¹²⁵Sm in the d5/2–g7/2 shell model with a contact force

¹²⁵Sm is modelled as twelve protons and 13 neutrons outside an inert ¹⁰⁰Sn core, in the finite basis of the orbits 1d5/2 and 0g7/2 at ε = 0 and 0.2 MeV. They interact only through the contact force −C b³ δ(r₁ − r₂), for oscillator orbitals of length b, with C = 60 MeV for pairs of isospin 0 and 80 MeV for isospin 1. Bound the ground-state energy E, the lowest of 137 levels.

Bounds are rounded outwards (lower ones down, upper ones up). Gaps come from the printed numbers, and each set of other percentages is rounded to sum to 100%, counting any unlisted rest.

Diagonal elements of the interaction V, in MeV:
d5/2–d5/2, J = 0…5: −2.80, −1.14, −0.64, −0.64, −0.27, −1.00
d5/2–g7/2, J = 1…6: −1.62, −0.59, −0.39, −0.40, −0.17, −0.51 (T = 0) and 0, −0.10, 0, −0.22, 0, −0.59 (T = 1)
g7/2–g7/2, J = 0…7: −3.06, −1.20, −0.73, −0.57, −0.36, −0.54, −0.18, −0.94
Between J = 0 pairs in d5/2, g7/2, V ≈ [−2.80, −1.45; −1.45, −3.06].

Average over all determinants of protons (d5/2)⁶ (g7/2)⁶, neutrons (d5/2)⁶ (g7/2)⁷. Pair counts times means of the unrounded V, isospin 0 then 1, are 21·(−0.8991) + 45·(−0.5595) for d5/2–d5/2, 39·(−0.4712) + 117·(−0.2094) for d5/2–g7/2 and 23.625·(−0.7656) + 54.375·(−0.4375) for g7/2–g7/2. With Σε = 2.6, this centroid gives E ≤ −126.21.

H is the sum over 300 pairs of V + (ε₁ + ε₂)/24, whose lowest eigenvalues, with their (J, T), are at least −4.378 (0, 1), −2.080 (1, 0), −1.466 (0, 1), −1.329 (1, 0) and −1.031 (2, 1). So E ≥ 300·(−4.378) ≥ −1313.40. By Sasaki's bound one pair state holds at most (25 − 1)/2 = 12 pairs, so filling the multiplets gives E ≥ 36·(−4.378) + 36·(−2.080) + 36·(−1.466) + 36·(−1.329) + 156·(−1.031) ≥ −493.95.

Minimizing ⟨H⟩ over two-body density matrices that obey necessary conditions gives a lower bound. Coupled to good angular momentum, the matrix has 43 entries, with ⟨T²⟩ ≥ 3/4. D, Q and G require ⟨O†O⟩ ≥ 0 for O = aa, a†a† and a†a, and T1 and T2 require ⟨O†O + OO†⟩ ≥ 0 for a†a†a† and a†a†a, in blocks labelled by the rank and isospin of O. Where a row's optimum clearly violates a block not yet imposed, one is named.
conditions | blocks, largest size | E ≥ | gap | violated eigenvalue | time
D | 14, 3 | −1313.36 | 29803% | G(1, 0): −22 | 20 ms
DQ | 28, 3 | −136.97 | 171% | G(1, 0): −0.12 | 40 ms
DG | 30, 4 | −135.10 | 124% | Q(0, 1): −0.18 | 50 ms
DQG | 44, 4 | −132.21 | 51% | T2(9/2, 1/2): −0.027 | 70 ms
+T1 | 63, 17 | −132.21 | 51% | T2(9/2, 1/2): −0.027 | 0.2 s
+T2 | 84, 49 | −131.96 | 45% | – | 0.9 s
From above, Hartree–Fock (0.2 s) gives −127.81 and diagonalization (137 states, 0.2 s) gives −130.18. So −131.96 ≤ E ≤ −130.18 MeV, with the lower bound from the +T2 row, whose own certificate isn't printed. Gaps to that upper bound are shares of 3.97 MeV, the trial state's gain below the centroid.

In the trial state, the DQG certificate's squares make up its gap of 2.03 MeV (G 77%, Q 23%). Of its 16 G blocks, these matter most. Listed, from unrounded values, are the lowest eigenvalue at the DQ optimum, the MeV lost if the block is dropped, its squares' value in the trial state, and the main transitions in its leading square.
block | eigenvalue | loss | value | transitions
(6, 0) | −0.10 | 0.21 | 0.23 | 64% g7/2→d5/2, 36% d5/2→g7/2
(5, 0) | −0.12 | 0.10 | 0.59 | 79% g7/2→g7/2, 11% g7/2→d5/2, 6% d5/2→g7/2
(3, 0) | −0.12 | 0.075 | 0.47 | 55% d5/2→d5/2, 40% g7/2→g7/2
(7, 0) | −0.12 | 0.026 | 0.14 | 100% g7/2→g7/2
(1, 0) | −0.12 | 0.016 | 0.03 | 38% d5/2→d5/2, 30% g7/2→d5/2, 16% g7/2→g7/2
(2, 0) | −0.10 | 0.012 | 0.10 | 65% g7/2→d5/2, 35% d5/2→g7/2

The orbits' occupations (uncertified), and the number of pairs in the fullest J = 0 isotriplet, with I the total spin:
optimum | d5/2 | g7/2 | pairs | ⟨I²⟩
DQ | 10.93 | 14.07 | 5.35 | −39.8
DQG | 11.15 | 13.85 | 3.87 | 4.0
+T1 | 11.15 | 13.85 | 3.87 | 4.0
+T2 | 11.13 | 13.87 | 3.85 | 0.4
Hartree–Fock | 12.00 | 13.00 | 3.00 | 22.8
diagonalization | 11.57 | 13.43 | 3.34 | 15.8
The +T2 optimum is still no state, as an odd number of nucleons has ⟨I²⟩ ≥ 3/4.

The lowest level of each of these spins, with the same H, has these two lower bounds and upper bound:
I | DQG | +T2 | E ≤
1/2 | −132.20 | −131.96 | −126.11
3/2 | −132.21 | −131.91 | −126.49
5/2 | −132.19 | −131.80 | −129.42
7/2 | −132.12 | −131.56 | −130.18
9/2 | −132.02 | −131.21 | −127.08
11/2 | −131.55 | −130.73 | −126.71
13/2 | −130.73 | −130.08 | −126.31
These figures can't order I = 1/2, 3/2, 5/2, 9/2 or 11/2 against I = 7/2. Above the I = 7/2 level, I = 13/2 lies at 0.10 to 5.25 MeV.